Temple and Schur bounds for Fe₄ as a cubane

Sites 1, 2, 3 are Fe²⁺ (s = 2); site 4 is Fe³⁺ (s = 5/2). H = Σ J Sᵢ·Sⱼ over 6 bonds (model values, cm⁻¹):
J = 8 on 1–2
J = 7 on 2–4
J = 6 on 1–3, 1–4, 2–3, 3–4
Bound E(S), the lowest energy of total spin S, and find the ground state's spin.

Bounds are rounded outwards (lower ones down, upper ones up), and the squared elements w and the terms of Schur's sum are rounded up. Errors and differences come from the printed numbers.

With S(…) summing spins, H is H₀ = 6 S₁·S₄ + 7 S(1,4)·S₂ + 6 S(1,2,4)·S₃ plus V = S₁·S₂. If S(1,4) and S(1,2,4) have spins a and b, H₀ has Kambe's levels ε = −0.5 a(a+1) + 0.5 b(b+1) + 3 S(S+1) − 83.25. Also S₁·S₂ ≥ −2×(2 + 1) = −6.

By Weyl, a sector's nth level is at least its nth ε − 6; ρ is this bound for n = 2. Its first Kambe state has ⟨H⟩ = η ≥ E, where each bond of V adds J × projection factors × the dot product of the groups it joins. V's squared elements w to other states follow from 6j symbols, and only nonzero ones are listed. Temple gives E ≥ η − Σw/(ρ − η) if η < ρ. The Schur complement gives E ≥ L if L < ρ and Σ w/(ε − 6 − L) ≤ η − L.

S = 1/2, 9 multiplets: (a, b) = (9/2, 5/2) at ε = −89, (7/2, 3/2) at −87, (7/2, 5/2) at −84.5, (5/2, 3/2) at −83.5, …
  η = −89 + 1×(4/9)×(−11) = −845/9, between −93.8889 and −93.8888, and ρ = −93.
  To (7/2, 5/2) at −84.5: w < 1.544
  Temple: E ≥ −93.8889 − 1.544/0.8888 ≥ −95.627, worse than Weyl's −95.
  Schur: L = −94.296 works, as 1.544/3.796 ≤ 0.4068 ≤ 0.4071.

S = 3/2, 15 multiplets: (a, b) = (9/2, 5/2) at ε = −80, (7/2, 3/2) at −78, (9/2, 7/2) at −76.5, (5/2, 1/2) at −76, …
  η = −80 + 1×(4/9)×(−11) = −764/9, between −84.8889 and −84.8888, and ρ = −84.
  To (7/2, 5/2) at −75.5: w < 1.544
  Temple: E ≥ −84.8889 − 1.544/0.8888 ≥ −86.627, worse than Weyl's −86.
  Schur: L = −85.296 works, as 1.544/3.796 ≤ 0.4068 ≤ 0.4071.

Diagonalization certifies −94.125844 ≤ E(1/2) ≤ −94.125843. Errors from that upper end, relative to η − E ≈ −93.8888 + 94.125843 = 0.237043, with Schur and Ritz keeping the lowest Kambe states exactly:
  Weyl: ≥ −95 (369%)
  Temple: ≥ −95.627 (633%)
  1 to 2 states: ≥ −94.296 (72%), ≤ −93.8888 (100%)
  3 states: ≥ −94.1355 (4.1%), ≤ −94.111 (6.3%)
  6 states: ≥ −94.12628 (0.18%), ≤ −94.12512 (0.31%)
  8 states: ≥ −94.125859 (<0.01%), ≤ −94.125809 (0.014%)
Second-order perturbation theory, −93.8888 − 1.544/4.5 ≈ −94.232, is too low by 45% of η − E.

For other spins Weyl gives E(5/2) ≥ −71 from (9/2, 5/2), E(7/2) ≥ −50 from (9/2, 5/2), E(9/2) ≥ −23 from (9/2, 5/2), and no less for the rest. So S = 1/2 is lowest, by between −85.296 + 94.125843 = 8.829843 and −84.8888 + 94.125844 = 9.237044 cm⁻¹.